A strict-correlation bound on the ground state of three electrons hopping on 12 sites of a body-centred cubic lattice

A finite lattice model has three spin-polarized electrons, at most one per site. With coordinates in units of 1/√3, the sites are A (0,0,0), B (2,2,0), C (1,1,1), D (3,1,1), E (1,3,1), F (0,0,2), G (2,0,2), H (0,2,2), J (2,2,2), K (4,2,2), L (1,1,3), M (3,1,3). The Coulomb pair energy 120/r is rounded to w = 120, 104, 73, 63, 60, 52, 48, 46, 42 at squared distances r² = 1, 4/3, 8/3, 11/3, 4, 16/3, 19/3, 20/3, 8. A trap 36r² around C gives the rounded site energies v = A 36, B 36, C 0, D 48, E 48, F 36, G 36, H 36, J 36, K 132, L 48, M 96. With n_i counting the particles on site i, the Hamiltonian is Ĥ = T + Σ v_i n_i + W, where W is the total repulsion and T hops with amplitude −t = −10 along the bonds AC, BC, BD, BE, CF, CG, CH, CJ, DG, DJ, DK, EH, EJ, FL, GL, GM, HL, JL, JM, KM. E₀ is its lowest eigenvalue.

Bounds are rounded outwards (lower ones down, upper ones up). Gaps come from the printed numbers.

The pair energies are
   B   C   D   E   F   G   H   J   K   L   M
A 73 120  63  63 104  73  73  60  42  63  48
B    120 120 120  60  73  73 104  73  63  63
C        104 104 120 120 120 120  63 104  73
D             73  63 120  63 120 120  73 104
E                 63  63 120 120  63  73  60
F                    104 104  73  46 120  63
G                         73 104  73 120 120
H                            104  52 120  63
J                                104 120 120
K                                     63 120
L                                        104

Upper bounds. Without hopping, a best configuration (list of occupied sites) is ABL, with repulsion 73 + 63 + 63 = 199 and site energy 120, so E₀ ≤ 319. A trial vector from diagonalizing 220 states gives E₀ ≤ 286.79, with ⟨n⟩ = A 0.96, B 0.35, C 0.07, D 0.09, E 0.49, F 0.03, G 0.48, H 0.11, J 0.07, K 0.004, L 0.29, M 0.05 (rounding makes them total 2.99). Gaps are relative to the 32.21 that hopping gains.

Lower bounds. For any potential u, Ĥ = (T + Σ (v_i + u_i) n_i) + (W − Σ u_i n_i). The first part describes free fermions, and is at least the sum of its lowest filled levels, which are rounded down here. The second is classical, and is at least its minimum over the 220 configurations.
1. Take u = 0. The filled levels sum to −14.82 + 20.99 + 27.97 = 34.14. The classical minimum is 167, at AHK. So E₀ ≥ 201.14 (gap 266%).
2. Take u = −v, which leaves bare hopping. The filled levels sum to −37.62 − 17.92 − 13.00 = −68.54. The classical minimum is 199 + 120 = 319, at ABL (tied with ADH and AEG). So E₀ ≥ 250.46 (gap 113%).
3. Take the mean field of the trial occupations, Σ_{j≠i} w_ij ⟨n_j⟩, rounded and shifted: u = (0, 80, 192, 105, 52, 128, 63, 110, 135, 44, 78, 75). The filled levels sum to 35.33 + 88.60 + 93.93 = 217.86. The classical minimum is 313 − 455 = −142, at CFJ. So E₀ ≥ 75.86 (gap 655%).
4. Maximize over u, which is Kohn–Sham theory with the strictly correlated functional, and round: u = (56, 63, 139, 57, 52, 69, 70, 65, 84, 0, 59, 25). The filled levels sum to 72.85 + 89.58 + 90.61 = 253.04. The classical minimum is 199 − 178 = 21, at ABL (tied with 10 others). So E₀ ≥ 274.04 (gap 40%).

Before u is rounded, mixtures of the free ground states and of the classical minima share one density, A 0.79, B 0.41, C 0.09, D 0.21, E 0.39, F 0.16, G 0.29, H 0.16, J 0.11, K 0.02, L 0.32, M 0.06 (uncertified; rounding makes them total 3.01). The determinant of the filled levels is itself a trial state, with energy at most 297.3. The gap of 12.75 has two sources: the trial vector lies 4.07 above step 4's sum of levels and 8.68 above its classical minimum. Eight of the vector's likeliest configurations are
configuration | repulsion W | Σu | W − Σu above its minimum | probability
AEG | 63 + 73 + 63 = 199 | 178 | 0 | 0.254
ABL | 73 + 63 + 63 = 199 | 178 | 0 | 0.150
ABG | 73 + 73 + 73 = 219 | 189 | 9 | 0.119
AEL | 63 + 63 + 73 = 199 | 167 | 11 | 0.101
AGH | 73 + 73 + 73 = 219 | 191 | 7 | 0.059
ADE | 63 + 63 + 73 = 199 | 165 | 13 | 0.048
AEM | 63 + 48 + 60 = 171 | 133 | 17 | 0.022
AGJ | 73 + 60 + 104 = 237 | 210 | 6 | 0.021

Changing the hopping, with u optimized anew and each gap relative to that hopping's gain:
t | E₀ ≥, with u = 0 | E₀ ≥, best u | E₀ ≤ | gap
2 | 236.0 | 312.12 | 316.47 | 172%
8 | 211.3 | 284.55 | 295.65 | 48%
10 | 201.1 | 274.04 | 286.79 | 40%
20 | 145.1 | 214.77 | 235.54 | 25%
80 | −243.4 | −183.86 | −151.57 | 6.9%
200 | −1059.0 | −1001.29 | −968.83 | 2.5%